The monomer–dimer gas on a three-dimensional net with coordination 5, 6 and 7

The infinite net has sites A, B and C in each cell (r₁,r₂,r₃). The bonds are A–A(0,0,1), A–B, A–B(0,−1,0), A–C, A–C(1,0,0), A–C(1,0,−1), B–B(0,0,1), B–C, B–C(0,1,0) and their translates, where a bare letter means cell 0. Dimers cover bonds, no two sharing a site, with activity z = 1. Bound the pressure p = lim (ln Z)/N per site.

Bounds are rounded outwards (lower ones down, upper ones up). Gaps and percentages come from the printed numbers.

By Heilmann–Lieb the matching polynomial's roots are real, with squares x ≤ 4(7 − 1) = 24. So p is the mean of g(x) = ½ ln(1 + x), whose derivatives alternate in sign. By Godsil, ⟨xᵏ⟩ counts closed walks of length 2k on the tree of self-avoiding paths.

From A, the paths of 1, 2, … steps number 7, 34, 162, 786, 3790, and the closed walks of 2, 4, … steps 7, 7² + 2×6 + 2×5 + 3×4 = 83, 7³ + 2×7×34 + 2×6² + 2×5² + 3×4² + 162 = 1151, then 17269 and 271891.
From B, the paths of 1, 2, … steps number 6, 30, 150, 722, 3454, and the closed walks of 2, 4, … steps 6, 6² + 2×6 + 2×5 + 2×4 = 66, 6³ + 2×6×30 + 2×6² + 2×5² + 2×4² + 150 = 880, then 12918 and 200816.
From C, the paths of 1, 2, … steps number 5, 28, 136, 660, 3164, and the closed walks of 2, 4, … steps 5, 5² + 3×6 + 2×5 = 53, 5³ + 2×5×28 + 3×6² + 2×5² + 136 = 699, then 10215 and 158411.
With three rings of 3 bonds per cell, the mean first departs from that on the tree of all non-reversing paths at k = 3: 916 − 6×3/3 = 910.

For k = 0, 1, …, the moments mₖ = ⟨xᵏ⟩ begin 1, 6, 202/3, 910, 40402/3, 631118/3, 10219030/3, 169757984/3. The means of (24 − x)xᵏ begin 18, 230/3, 706, 25118/3, 338530/3, 4927802/3.

A Gauss, Radau or Lobatto rule replaces the spectrum by a few weighted nodes with the same moments up to order K, fixing none, one or both ends of x's range as nodes. The others are the roots of a polynomial that is orthogonal under the weight which vanishes at those ends. The rule integrates a Hermite interpolant of g, whose remainder has one sign, so rules with a node at 0 give lower bounds and the others upper bounds.
K = 1: Lobatto gives (3/4) g(0) + (1/4) g(24), so p ≥ 0.402.
   Gauss gives g(6), so p ≤ 0.973.
K = 2: Radau gives (47/101) g(0) + (54/101) g(101/9), so p ≥ 0.669.
   Radau gives (486/533) g(115/27) + (47/533) g(24) ≈ 0.757 + 0.142, so p ≤ 0.899.
K = 3: Lobatto gives 0.4031 g(0) + 0.56286 g(1059/115) + 0.03403 g(24) ≈ 0 + 0.6538 + 0.0548, so p ≥ 0.708.
   Gauss, from the roots of 141x² − 2277x + 4168, gives 0.6738 g(2.105) + 0.3262 g(14.04) ≈ 0.382 + 0.442, so p ≤ 0.824.
K = 4: Radau, from the roots of 521x² − 10986x + 44269, gives 0.30346 g(0) + 0.4796 g(5.426) + 0.21698 g(15.66) ≈ 0 + 0.446 + 0.305, so p ≥ 0.751.
   Radau, from the roots of 3842x² − 54327x + 80701, gives 0.6139 g(1.687) + 0.3725 g(12.45) + 0.01357 g(24) ≈ 0.3034 + 0.4841 + 0.0218, so p ≤ 0.810.
K = 5: Lobatto, from the roots of 161402x² − 3082747x + 10761577, gives 0.27611 g(0) + 0.45933 g(4.598) + 0.25913 g(14.50) + 0.0054265 g(24) ≈ 0 + 0.3956 + 0.3551 + 0.0087, so p ≥ 0.759.
   Gauss, from the roots of 80602x³ − 2092731x² + 13197281x − 11620952, gives 0.49249 g(1.0475) + 0.3538 g(8.266) + 0.1537 g(16.65) ≈ 0.176 + 0.394 + 0.221, so p ≤ 0.791.

Gaps are relative to the last row's midpoint, p ≈ 0.778, and K = 9 is skipped.
K | p ≥ | p ≤ | gap/p
6 | 0.769 | 0.788 | 2.4%
7 | 0.7721 | 0.7818 | 1.2%
8 | 0.7751 | 0.7807 | 0.72%
10 | 0.7767 | 0.7787 | 0.26%
11 | 0.7769 | 0.7781 | 0.15%
These rules and 11 exact moments took 4 s. The Mayer series begins 3 − 101/6 + 455/3 − 20201/12 ≈ −1546, with growing terms. At K = 8, knowing only x ≤ 48 gives p ≤ 0.7813, and having no ceiling p ≤ 0.7818, which multiply the gap by 1.1 and 1.2.

The covered share of the sites is ρ = ⟨zx/(1 + zx)⟩. Its derivatives in x alternate too, and the rules without the top node are Padé approximants. These are the first few.
ρ ≤ 6z/(1 + 6z) ≤ 0.8572
ρ ≥ 54z/(9 + 101z) ≥ 0.4909
ρ ≤ (846z + 4168z²)/(141 + 2277z + 4168z²) ≤ 0.7614
ρ ≥ (9378z + 92506z²)/(1563 + 32958z + 132807z²) ≥ 0.6088
ρ ≤ (1450836z + 21387554z² + 34862856z³)/(241806 + 6278193z + 39591843z² + 34862856z³) ≤ 0.7126
K = 11 gives 0.6720 ≤ ρ ≤ 0.6779. The Bethe approximation, which ignores rings, gives p ≈ 0.7795, and that lies 0.18% of p above the upper bound.